16 particles with the Coulomb repulsion 1/r in a periodic 2D cell

16 identical classical particles lie in a periodic cell of area 16, which is a √3 : 2 rectangle. They and their images interact by v(r) = 1/r, in a uniform neutralizing background. Enclose e₀, the least value of the energy per particle e.

Bounds, including the one on the difference from the infinite crystal, are rounded outwards (lower ones down, upper ones up) after allowing for numerical error, which can move even a round value. Gaps come from the printed bounds.

The edges are 3.722, 4.298, and the wave exp(2πik·x) with indices (n₁ n₂) has k² = q/55.426, where q = 4n₁² + 3n₂². Take Ewald's split v = s + w with s = erfc(√π r)/r, and let a hat denote the Fourier transform. Then e = b + ½ Σ s(r) + ½ Σ m ŵ(k). The first sum is over a particle's partners and images, averaged over particles, and the second over k ≠ 0, with m = |Σ exp(2πik·x)|²/256. The constant is b = [−ŝ(0) − w(0)]/2 = −2. Both sums are nonnegative, so e₀ ≥ −2.0001.

A Bravais lattice fits if its reciprocal basis has integer indices with determinant ±16. The best found are:
basis | q | first three r (partners) | ½ Σ s | ½ Σ m ŵ | e, at most
(2 4) (2 −4) | 64, 64 | 1.075 (6), 1.861 (6), 2.149 (6) | 0.0197421053 | 0.0197421053 | −1.960515789
(1 4) (4 0) | 52, 64 | 0.969 (2), 1.075 (2), 1.231 (2) | 0.023932 | 0.023932 | −1.95213
(0 4) (4 2) | 48, 76 | 0.931 (2), 1.171 (4), 1.762 (4) | 0.02684 | 0.02684 | −1.9463
(0 4) (4 1) | 48, 67 | 0.931 (2), 1.099 (2), 1.281 (2) | 0.02753 | 0.02753 | −1.9449
None of 304 numerical descents beats the first.

Following Delsarte and Yudin, move a function g(x) = Σ g_k cos(2πk·x)/16 from the first sum to the second. Both stay nonnegative if g lies below s summed over images and g_k ≥ −ŵ(k), and the bound rises by [g₀ − g(0)]/2. Linear programs find g, and Taylor bounds on boxes prove the inequality. Gaps are relative to the 0.0395 between b and the upper bound. Unused waves have g_k = 0, so their ½ Σ m ŵ is dropped, which is listed for the best trial on the same scale. The relaxed (dual) optimum can give an unused wave an impossible m ≤ −0.002, and the first with k² < 5.5 is named.
q up to | waves | lower bound | gap | dropped | violated | seconds
16 | 16 | −1.9956 | 89% | 50% | m(2 1) = −0.50 | 0.3
36 | 32 | −1.9823 | 55% | 50% | m(3 1) = −0.12 | 0.4
52 | 50 | −1.9804 | 50% | 50% | m(4 2) = −0.0033 | 0.3
124 | 114 | −1.96052094 | 0.013% | under 0.1% | – | 0.6 (second of two passes)
183 | 166 | −1.96052091 | 0.013% | under 0.1% | – | 0.4
279 | 254 | −1.960515827 | 9.6×10⁻⁵% | under 0.1% | – | 0.7 (second of two passes)
So −1.960515827 ≤ e₀ ≤ −1.960515789. The smallest gaps also reflect the solver's tolerance, which tightens from row to row.

Some waves of the best certificate, with m averaged over those related by symmetry (uncertified; 0 means zero within the solvers' tolerance):
indices | number | q | k | ŵ | ŵ + g_k | m, relaxed | m, trial
(0 1) | 2 | 3 | 0.233 | 2.41 | 2.43 | 0 | 0
(1 0) | 2 | 4 | 0.269 | 1.86 | 1.88 | 0 | 0
(1 1) | 4 | 7 | 0.355 | 1.05 | 1.05 | 0 | 0
(1 3) | 4 | 31 | 0.748 | 0.0814 | 0.0523 | 0 | 0
(3 0) | 2 | 36 | 0.806 | 0.0538 | 0.0259 | 0 | 0
(3 1) | 4 | 39 | 0.839 | 0.0423 | 0.0165 | 0 | 0
(2 3) | 4 | 43 | 0.881 | 0.0309 | 0.00741 | 0 | 0
(0 4) | 2 | 48 | 0.931 | 0.0211 | 0.00023 | 0 | 0
(3 2) | 4 | 48 | 0.931 | 0.0211 | 5.9×10⁻⁵ | 0 | 0
(1 4) | 4 | 52 | 0.969 | 0.0157 | 6.0×10⁻⁶ | 0 | 0
(3 3) | 4 | 63 | 1.066 | 0.00706 | 5.2×10⁻⁶ | 0 | 0
(2 4) | 4 | 64 | 1.075 | 0.00658 | 0 | 1 | 1
(4 0) | 2 | 64 | 1.075 | 0.00658 | 0 | 1 | 1
(4 1) | 4 | 67 | 1.099 | 0.00532 | 5.1×10⁻⁶ | 0 | 0
(0 5) | 2 | 75 | 1.163 | 0.00305 | 3.2×10⁻⁵ | 0 | 0
(4 2) | 4 | 76 | 1.171 | 0.00285 | 2.2×10⁻⁵ | 0 | 0
(1 5) | 4 | 79 | 1.194 | 0.00232 | 2.1×10⁻⁵ | 0 | 0
(3 4) | 4 | 84 | 1.231 | 0.00165 | 9.3×10⁻⁶ | 0 | 0
(2 5) | 4 | 91 | 1.281 | 0.00103 | 9.3×10⁻⁵ | 0 | 0
(4 3) | 4 | 91 | 1.281 | 0.00103 | 0.0031 | 0 | 0

The infinite triangular crystal has e = −1.960515789. The trial matches that, and nothing in this cell is more than 3.8×10⁻⁸ lower.